The dipole moment μ_z of glycolic acid from energy bounds alone

Glycolic acid, C₂H₄O₃, has the SMILES OCC(=O)O, whose order numbers its heavy atoms. The conformer taken has these (x, y, z) in Å: O1 (0.04, 0.36, 1.80), C2 (0.04, −0.51, 0.71), C3 (−0.02, 0.26, −0.60), O4 (−0.07, 1.47, −0.65), O5 (−0.03, −0.54, −1.68), H on O1 (0, 1.26, 1.43), H on C2 (−0.83, −1.20, 0.74), H on C2 (0.94, −1.14, 0.69), H on O5 (−0.07, 0.05, −2.46). Ĥ is the Coulomb Hamiltonian of 30 electrons (10 more are frozen) in 16 orbitals: 6a² 7a² 8a² 9a² 10a² 11a² 12a² 13a² 14a² 15a² 16a² 17a² 18a² 19a² 20a² of Hartree–Fock (RHF) in cc-pVDZ, and the lowest of the 9 virtual combinations closest to the STO-3G space. Its rounded integrals define a finite-basis problem, not the continuum one. Energies are in mEh, with totals counted from E(RHF) = −302.688 Eh. The Fock levels are 6a −1485 (43% on O5), 7a −1390 (25% on O4), 8a −1364 (45% on O1), 9a −1000 (35% on C2), 10a −831 (34% on O5), 11a −739, 12a −723 (51% on O4), 13a −679 (26% on C2), 14a −643 (28% on O5), 15a −609 (34% on O5), 16a −607 (27% on O1), 17a −535 (55% on O1), 18a −499 (56% on O4), 19a −470 (64% on O4), 20a −456 (68% on O1) and 21a 236 (61% on C3). Percentages are uncertified weights of orbitals on atoms and, below, of vectors in excitations i → a of the RHF determinant (only the largest are listed).

ψ is the lowest of 136 ¹A states (in C₁), and A is the dipole moment μ_z, Σqz over all charges q, about the centre of nuclear charge (in D). Operators are projected on these states. Enclose ⟨A⟩ in ψ from the concavity of the lowest energy of Ĥ + λA, using a sharp floor under the second level and these trial states, found anew at each λ in fixed orbitals: Ritz vectors in the Hartree–Fock determinant's Krylov spaces. Bounds are rounded outwards. Widths are taken from the printed bounds; other table entries, intermediate steps and diagnostics use unrounded values.

As exceptions, the worked example's bounds on ⟨A⟩, its δ, each λ* and ratios quoted in the text come from the printed numbers. The Ritz bound U is rounded up, and Temple's L down.

Shell by shell, RHF gives 0.218 (frozen electrons) + 2×5.344 (6a) + 2×0.441 (7a) − 2×3.749 (8a) − 2×1.214 (9a) + 2×2.185 (10a) − 2×0.671 (11a) + 2×4.111 (12a) − 2×0.143 (13a) − 2×0.910 (14a) + 2×0.201 (15a) − 2×1.325 (16a) − 2×4.498 (17a) + 2×4.173 (18a) + 2×1.838 (19a) − 2×6.926 (20a) ≈ −2.07. A's spectrum lies between A₋ = −16.7 and A₊ = 24.1. With ψ as a trial state, the lowest ¹A level of Ĥ + λ(A + 2.1) obeys E₀(λ) ≤ E₀(0) + λ(⟨A⟩ + 2.1). So ⟨A⟩ is enclosed by a Ritz bound U ≥ E₀(0) and Temple's L = E − σ²/(β − E) ≤ E₀(±λ), where E and σ are a trial state's mean energy and spread. β is the second level (at λ = 0, 86% 19a → 21a) rounded down, and is proved by an untimed Cholesky factorization after lifting the lowest state. λ is in mEh per D.

Krylov 4 (4 functions) has U = −21.56. At λ = 10, L = −22.462 − 17.514²/(255 + 22.462) ≈ −23.57, so ⟨A⟩ ≥ −2.1 + (−23.57 + 21.56)/10 ≈ −2.31. At λ = −10, L = −22.213 − 19.046²/(256 + 22.213) ≈ −23.52, so ⟨A⟩ ≤ −2.1 + (−21.56 + 23.52)/10 ≈ −1.90.
λ | E | σ | β | L | ⟨A⟩
−50 | −40.82 | 52.8 | −32 | −357.15 | ≤ 4.62
−20 | −24.38 | 22.9 | 252 | −26.28 | ≤ −1.86
−10 | −22.21 | 19.0 | 256 | −23.52 | ≤ −1.90
−5 | −21.70 | 17.9 | 257 | −22.86 | ≤ −1.84
−2 | −21.57 | 17.5 | 257 | −22.67 | ≤ −1.54
0 | −21.56 | 17.3 | 257 | −22.64 | –
2 | −21.61 | 17.2 | 257 | −22.68 | ≥ −2.66
5 | −21.81 | 17.2 | 256 | −22.88 | ≥ −2.37
10 | −22.46 | 17.5 | 255 | −23.57 | ≥ −2.31
20 | −25.06 | 19.2 | 249 | −26.41 | ≥ −2.35
50 | −46.11 | 39.9 | 209 | −52.35 | ≥ −2.72

Summed over excited states, the uncertified curvature −E₀″(0) is χ = 2×0.708²/460 (89% 18a → 21a) + 2×1.27²/488 (92% 20a → 21a) + 2×1.34²/574 (59% 15a → 21a) + 2×0.435²/675 (79% 13a → 21a) + … ≈ 0.0158. If the uncertainty δ = U − L(0) = 1.08 and χ stayed constant, ±λ would give a width of 2δ/λ + χλ, which is least, 0.37, at λ* = √(2.16/0.0158) ≈ 12. Of the actual 0.41, rounding aside, about 47% comes from the errors of L, 40% from curvature and the rest from the error of U. Upper bounds E cannot replace L: doing so at λ = ±0.2 would claim [−2.1125, −2.1094], and miss the true −2.1069.

For each trial space, trying round λ in a range set by λ*, the excitation gap and A's spread, and with the width in units of 0.0378, the distance from RHF's −2.0691 to the uncertified true −2.1069:
trial | dimension | ms each | δ | λ* | best λ tried | lower | upper | width
RHF | 1 | <0.1 | 99 | 110 | 50, −20 | −5.6 | 3.3 | 240
Krylov 2 | 2 | 0.2 | 17 | 46 | ±20 | −3.4 | −0.9 | 66
Krylov 4 | 4 | 0.5 | 1.1 | 12 | ±10 | −2.31 | −1.90 | 11
Krylov 6 | 6 | 0.7 | 0.022 | 1.7 | ±2 | −2.134 | −2.079 | 1.5
Krylov 8 | 8 | 0.8 | 0.0021 | 0.52 | ±0.5 | −2.116 | −2.099 | 0.45

From Krylov 4 to Krylov 8, δ shrinks 520-fold and the width 24-fold. The RHF value, −2.0691, is first excluded by Krylov 6, and Krylov 8 proves that correlation in this space lowers ⟨A⟩ by 0.029 to 0.047 D. ⟨A⟩ is negative, as Krylov 2 is the first to prove. Of the uncertified shift, −0.0378, changes of occupation (chiefly 13a −0.007, 15a −0.004, 18a −0.028 and 21a +0.042) supply −0.0089. The other −0.0289 is off-diagonal, A_pq times the density matrix, with its largest terms from 13a–15a (2×4.89×(−0.00506) ≈ −0.049), 15a–21a (2×1.14×(−0.0195) ≈ −0.044) and 18a–21a (2×0.512×0.0428 ≈ 0.044).

Varying C3–O5 (moving its two sides rigidly), with new orbitals but λ kept near its best value above, Krylov 8 gives:
C3–O5 | RHF value | β − U | δ | λ | lower | upper
1.20 Å | −2.666 | 308 | 0.0017 | ±0.5 | −2.727 | −2.711
1.34 Å | −2.069 | 279 | 0.0021 | ±0.5 | −2.116 | −2.099
1.60 Å | −1.029 | 255 | 0.0020 | ±0.5 | −1.067 | −1.051
1.80 Å | −0.267 | 248 | 0.0019 | ±0.5 | −0.311 | −0.297
2.10 Å | 0.769 | 132 | 0.11 | 2, −1 | −0.44 | −0.12

So ⟨A⟩ rises at each step up to 1.80 Å.